He⁺ in a spherical cavity with a screening cloud and a Neumann wall: Temple and Lehmann bounds

In atomic units, H = −½∇² − 2/r + 3 − 4r² acts in the 3D continuum region r < 0.5, with ∂ψ/∂r = 0 at r = 0.5. The terms after the first two are the potential of a uniform cloud of charge −1 that fills the ball. Enclose E, the lowest level with ℓ = 0. Levels are counted within that sector.

Bounds, including intermediate ones, are rounded outwards (lower ones down, upper ones up). Gaps and percentages come from the printed numbers.

If E < ρ ≤ E₂, the second level, then (H − E)(H − ρ) ≥ 0. That gives Temple's E ≥ ⟨H⟩ − variance/(ρ − ⟨H⟩) whenever ⟨H⟩ < ρ. A polynomial with one node whose local energy Hψ/ψ is proved to exceed 31.2 shows that E₂ does too. Rounding down, take ρ = 31.

Put r = ½x and write the radial function as f(x). On 0 < x < 1,
  Hf = [−2x f″ − 4f′ − (4 − 3x + x³)f]/x.
The measure is x² dx, and f needs f′(1) = 0. The first three basis functions are
  f₁ = 1,  Hf₁ = −4/x + 3 − x²
  f₂ = 2x − x²,  Hf₂ = −8/x + 4 + 10x − 3x² − 2x³ + x⁴
  f₃ = 3x² − 2x³,  Hf₃ = −36 + 36x + 17x² − 6x³ − 3x⁴ + 2x⁵
i, j | ⟨fᵢ, fⱼ⟩ | ⟨fᵢ, Hfⱼ⟩ | ⟨Hfᵢ, Hfⱼ⟩
1, 1 | 1/3 | −6/5 | 278/35
1, 2 | 3/10 | −67/70 | 2981/252
2, 2 | 29/105 | −349/630 | 77788/3465
1, 3 | 4/15 | −109/140 | 419/42
2, 3 | 1/4 | −94/315 | 290677/13860
3, 3 | 29/126 | 23/330 | 941119/30030

Alone, f₁ has ⟨H⟩ = −18/5 ≈ −3.6000 and variance 10.87. Subtracting 10.87/34.6 ≈ 0.3142 gives E ≥ −3.915.
The 2×2 secular equation 273ε² − 7700ε − 33255 = 0 has roots −3.8054 and 32.011 (rounded up), so E ≤ −3.8054. Lehmann's vector, which maximizes the Temple bound, is near
  f = 2f₁ − f₂ = 2 − 2x + x²,
  Hf = 2 − 10x + x² + 2x³ − x⁴,
with ⟨H⟩ = −961/258 ≈ −3.72481 and variance 2.983. Subtracting 2.983/34.72 ≈ 0.08592 gives E ≥ −3.8108.
The 3×3 secular equation ε³ − 145.8154ε² + 3146.719ε + 14154.73 ≈ 0 has roots −3.8085, 31.450 and 118.18 (rounded up), so E ≤ −3.8085. Lehmann's vector is near
  f = 49f₁ − 24f₂ + 3f₃ = 49 − 48x + 33x² − 6x³,
  Hf = −4/x − 57 − 132x + 74x² + 30x³ − 33x⁴ + 6x⁵,
with ⟨H⟩ ≈ −3.802961 and variance 0.20158. Subtracting 0.20158/34.803 ≈ 0.005792 gives E ≥ −3.80876.

More polynomials close the gap, which is given relative to Δ = E₂ − E ≈ 35.1:
functions | Ritz upper | Temple with Ritz's vector | Lehmann lower | gap/Δ | seconds
1 | −3.59 | −3.92 | −3.92 | 0.0094 | 0.002
2 | −3.8054 | −3.8250 | −3.8107 | 1.5e-4 | 0.003
3 | −3.80854 | −3.80938 | −3.80874 | 5.7e-6 | 0.004
4 | −3.808607 | −3.808625 | −3.808618 | 3.1e-7 | 0.004
6 | −3.80860786632 | −3.80860786667 | −3.80860786652 | 5.7e-12 | 0.008

At ρ = 31, raising the lower bound from −3.80874 to −3.80860786652 closes 66% of the 3-function gap.

The sector's lowest level of H + g/r is concave in g, with slope ⟨1/r⟩. Local-energy bounds put it above −3.4846 at g = 0.1, above −4.1346 at g = −0.1 and below −3.8086 at g = 0. The two chords give 3.240 ≤ ⟨1/r⟩ ≤ 3.260.